Two-electron density-matrix bounds for the 1-methylallyl radical (CH₃CHCHCH₂), (7e, 7o)

The model geometry is Cs, with these bond lengths in Å: C1–C2 1.37; C2–C3 1.38; C3–C4 1.48; C1–H1 1.07; C1–H2 1.08; C2–H3 1.08; C3–H4 1.08; C4–H5, C4–H7 1.09; C4–H6 1.09. Angles: C3–C2–C1 125°, C4–C3–C2 124°, H3–C2–C1 118°, H1–C1–C2 122°, H2–C1–C2 121°, H4–C3–C2 119°, H6–C4–C3 111°, H5–C4–C3 111°. Dihedrals: H5–C4–C3–C2 −121°, C4–C3–C2–C1 180°, C3–C2–C1–H1 180°, H2–C1–C2–C3 0°, H4–C3–C2–C1 0°, H6–C4–C3–C2 0°, H3–C2–C1–H1 0°. H is the Coulomb Hamiltonian of 7 electrons in the 7 natural orbitals of a ²A″ CASSCF/cc-pVDZ solution, with 12 inner orbitals (11 a′, 1 a″) kept full. This finite model is defined by its integrals in double precision, and its lower bounds say nothing about the continuum.

Orbitals (Cs labels; main atomic weights):
1 (a′): σ(C1–H1); H1 1s 40%, C1 2p 36%
2 (a′): σ(C3–H4); H4 1s 41%, C3 2p 35%
3 (a″): π(C1–C2, C2–C3); C2 2p 50%, C1 2p 26%
4 (a″): nonbonding; C1 2p 49%, C3 2p 48%
5 (a″): π*(C1–C2, C2–C3); C2 2p 49%, C1/C3 2p 49%
6 (a′): σ*(C3–H4); H4 1s 51%, C3 2p 25%
7 (a′): σ*(C1–H1); H1 1s 52%, C1 2p 24%

The determinant Φ with occupations |2221000⟩ and unpaired spins up lies at −155.4939 hartree. E is H's lowest doublet eigenvalue, in millihartree (mEh) from there, and −E will be called the correlation energy. How closely does each positivity condition bound E, and what does it forbid?

Energy bounds are rounded outwards (lower ones down, upper ones up). The gaps and percentages that follow come from the printed numbers, and are rounded down where marked ≥.

⟨H⟩ is linear in the one- and two-electron density matrices (the moments), so its minimum under conditions that every state obeys is a lower bound, here certified in interval arithmetic. The minimizing moments are called the optimum. With annihilators a, occupations n = a†a and their total N, ⟨B†B⟩ ≥ 0 for any linear combination B of monomials aa (D), a†a† (Q) or a†a (G). For aaa (T1) or a†aa (T2), the three-electron terms cancel in ⟨B†B + BB†⟩ ≥ 0. With S_z = S = 1/2, the sum rules are ⟨X(N↑ − 4)⟩ = ⟨X(N↓ − 3)⟩ = ⟨XS₊⟩ = 0 for X = 1 or a†a. They fix 6 ↑↑, 12 ↑↓ and 3 ↓↓ electron pairs, and 3, 12 and 6 hole pairs. The 903 distinct moments fill blocks of these sizes.
operators | A′ | A″
D, Q, ΔS_z = 0 | 25 | 24
D, Q, ΔS_z = ±1 | 9 | 12
G, ΔS_z = 0 | 50 | 48
G, ΔS_z = ±1 | 25 | 24
T1, ΔS_z = ±1/2 | 72 | 75
T1, ΔS_z = ±3/2 | 16 | 19
T2, ΔS_z = ±1/2 | 244 | 246
T2, ΔS_z = ±3/2 | 72 | 75

H couples Φ by V = 113 mEh to a function with occupations |2211100⟩ that lies Δ = 500 above it, so those two alone reach about Δ/2 − √(V² + Δ²/4) = −24. Full CI (392 ²A″ functions) gives a state Ψ with the leading weights |2221000⟩ 0.913, |2211100⟩ 0.049, |2201200⟩ 0.017, |2021020⟩ 0.0058, |0221002⟩ 0.0055, |1121002⟩ 0.0011 and occupations 1.982, 1.981, 1.913, 1.000, 0.087, 0.019, 0.018. Ψ proves E ≤ −74.9469 and is numerically exact, so a lower bound's gap to that is its own slack. Among cheaper upper bounds, CISD (85 functions) gives −71.6, CISDT (233 functions) gives −73.85 and CISDTQ (353 functions) gives −74.920, with excitations counted by orbital occupations.

In the ladder, Pauli caps each spin orbital at one electron. An eigenvalue is the least value of a condition's mean square over B with coefficients of norm 1, and the last column has those below −10⁻⁵ of the next two conditions, at each optimum.
conditions | E ≥ | gap | gap over −E | seconds | eigenvalues
D | −4373 | 4298.0531 | 5735% | 0.5 | Q −2.5, G −8.9
D+Pauli | −2827 | 2752.0531 | 3672% | 0.6 | Q −1.0, G −4.7
DQ | −301 | 226.0531 | 302% | 0.5 | G −1.7, T1 −0.48
DG | −80.44 | 5.4931 | 7.3% | 0.9 | Q −0.018, T1 −0.016
DQG | −78.39 | 3.4431 | 4.6% | 1 | T1 −0.0030, T2 −0.0051
DQG+T1 | −75.310 | 0.3631 | 0.48% | 1.5 | T2 −0.0014
DQG+T2 | −74.9827 | 0.0358 | 0.048% | 11 | –
DQG+T1+T2 | −74.9825 | 0.0356 | 0.048% | 10 | –

D alone lets orbital 1 [σ(C1–H1)] hold 3.46 electrons, and Pauli closes 36% of the D gap.

The D+Pauli optimum violates Q, for example on orbitals 1 [σ(C1–H1)] and 4 [nonbonding]. For B = a†₁↑a†₄↑, B†B = (1−n₁↑)(1−n₄↑) = 1 − n₁↑ − n₄↑ + n₁↑n₄↑ has the rounded mean 0.000 in Ψ, but −0.977 in that optimum. In all, Q closes 92% of the D+Pauli gap. Imposing this inequality alone gains next to nothing. All of Q on these 2 orbitals gives E ≥ −2740, or 3.4% of the gain from Q.

The DQ optimum violates G, for example on orbitals 6 [σ*(C3–H4)] and 7 [σ*(C1–H1)]. For B = a†₆↑a₇↓, B†B = (1−n₆↑)n₇↓ = n₇↓ − n₆↑n₇↓ has the mean 0.008 in Ψ, but −0.419 in that optimum. In all, G closes 98% of the DQ gap. Imposing this inequality alone gains next to nothing. All of G on these 2 orbitals gains next to nothing.

The DG optimum violates Q, for example on orbitals 1 [σ(C1–H1)], 3 [π(C1–C2, C2–C3)], 4 [nonbonding] and 5 [π*(C1–C2, C2–C3)]. Take B₁ = a†₄↓a†₅↑, B₂ = a†₃↓a†₄↑ and B₃ = a†₁↑a†₁↓.
rounded mean of | Ψ | DG
B₁†B₁ = (1−n₄↓)(1−n₅↑) = 1 − n₄↓ − n₅↑ + n₄↓n₅↑ | 0.937 | 0.937
B₂†B₂ = (1−n₃↓)(1−n₄↑) = 1 − n₃↓ − n₄↑ + n₃↓n₄↑ | 0.033 | 0.033
B₃†B₃ = (1−n₁↑)(1−n₁↓) = 1 − n₁↑ − n₁↓ + n₁↑n₁↓ | 0.007 | 0.007
B₁†B₂ = a₅↑a₄↓a†₃↓a†₄↑ = a†₃↓a†₄↑a₅↑a₄↓ | 0.176 | 0.176
B₁†B₃ = a₅↑a₄↓a†₁↑a†₁↓ = a†₁↑a†₁↓a₅↑a₄↓ | −0.007 | −0.036
B₂†B₃ = a₄↑a₃↓a†₁↑a†₁↓ = a†₁↑a†₁↓a₄↑a₃↓ | −0.002 | 0.003
For B = B₁ − 4B₂ + 3B₃, the last column gives ⟨B†B⟩ = 0.937 + 16×0.033 + 9×0.007 − 8×0.176 − 6×0.036 − 24×0.003 = −0.168, against 0.126 in Ψ. In all, Q closes 37% of the DG gap. Imposing this 3×3 block alone gives E ≥ −80.38, or 2.9% of the gain from Q. All of Q on these 4 orbitals gives E ≥ −80.09, or 17% of that gain.

The DQG optimum violates T1, for example on orbitals 1 [σ(C1–H1)], 2 [σ(C3–H4)] and 7 [σ*(C1–H1)]. Take B₁ = a₇↑a₂↑a₁↓ and B₂ = a₇↑a₂↓a₁↑ (braces are anticommutators).
rounded mean of | Ψ | DQG
{B₁†, B₁} = n₁↓n₂↑n₇↑ + (1−n₁↓)(1−n₂↑)(1−n₇↑) = 1 − n₁↓ − n₂↑ − n₇↑ + n₁↓n₂↑ + n₁↓n₇↑ + n₂↑n₇↑ | 0.0020 | 0.0005
{B₂†, B₂} = n₁↑n₂↓n₇↑ + (1−n₁↑)(1−n₂↓)(1−n₇↑) | 0.0023 | 0.0003
{B₁†, B₂} = [n₇↑ + (1−n₇↑)]a†₁↓a†₂↑a₂↓a₁↑ = a†₁↓a†₂↑a₂↓a₁↑ | −0.0014 | −0.0013
In the last column the cross term's size exceeds the Cauchy–Schwarz limit √(0.0005×0.0003) = 0.0004. For B = B₁ + B₂, ⟨B†B + BB†⟩ = 0.0005 + 0.0003 − 2×0.0013 = −0.0018, against 0.0015 in Ψ. In all, T1 closes 89% of the DQG gap. Imposing this 2×2 block alone gains next to nothing. All of T1 on these 3 orbitals gives E ≥ −78.37, or 0.6% of the gain from T1.

The DQG optimum violates T2, for example on orbitals 2 [σ(C3–H4)] and 7 [σ*(C1–H1)]. For B = a†₇↓a₇↑a₂↑, {B†, B} = n₂↑n₇↑(1−n₇↓) + (1−n₂↑)(1−n₇↑)n₇↓ = n₇↓ + n₂↑n₇↑ − n₂↑n₇↓ − n₇↑n₇↓ has the mean 0.0019 in Ψ, but −0.0008 in that optimum. In all, T2 closes 99% of the DQG gap. Imposing this inequality alone gains next to nothing. All of T2 on these 2 orbitals gains next to nothing.

T2 closes 90% of the DQG+T1 gap. Its eigenvalue −0.0014 at that optimum belongs to B = 0.46 n₆↓a₂↓ + 0.43 n₆↑a₂↓ − 0.29 n₂↑a₂↓ + 0.29 n₇↑a₁↓ + 0.29 n₇↓a₁↓ + …

The optima's moments, here and above, are uncertified. In this selection, n with no arrow counts both spins, and S is an orbital's spin.
rounded mean of | Ψ | DQG+T1+T2 | DQG+T1 | DQG | DQ
n₁ | 1.982 | 1.982 | 1.982 | 1.981 | 1.227
n₂ | 1.981 | 1.981 | 1.981 | 1.979 | 1.072
n₃ | 1.913 | 1.913 | 1.913 | 1.910 | 1.204
n₄ | 1.000 | 1.000 | 1.000 | 1.000 | 1.019
n₅ | 0.087 | 0.087 | 0.087 | 0.090 | 0.777
n₆ | 0.019 | 0.019 | 0.019 | 0.020 | 0.938
n₇ | 0.018 | 0.018 | 0.018 | 0.019 | 0.763
a†₅↑a†₅↓a₃↓a₃↑ | −0.127 | −0.127 | −0.127 | −0.131 | 0.039
a†₆↑a†₆↓a₂↓a₂↑ | −0.079 | −0.079 | −0.079 | −0.081 | −0.134
a†₇↑a†₇↓a₁↓a₁↑ | −0.077 | −0.077 | −0.077 | −0.079 | −0.160
S₃·S₄ | −0.025 | −0.025 | −0.025 | −0.025 | 0.294
S₄·S₅ | −0.025 | −0.025 | −0.025 | −0.025 | 0.261

So −74.9825 ≤ E ≤ −74.9469. CISD provably holds at least 71.6/78.39 ≥ 91.3% of the correlation energy by DQG, and 71.6/74.9825 ≥ 95.4% by DQG+T1+T2.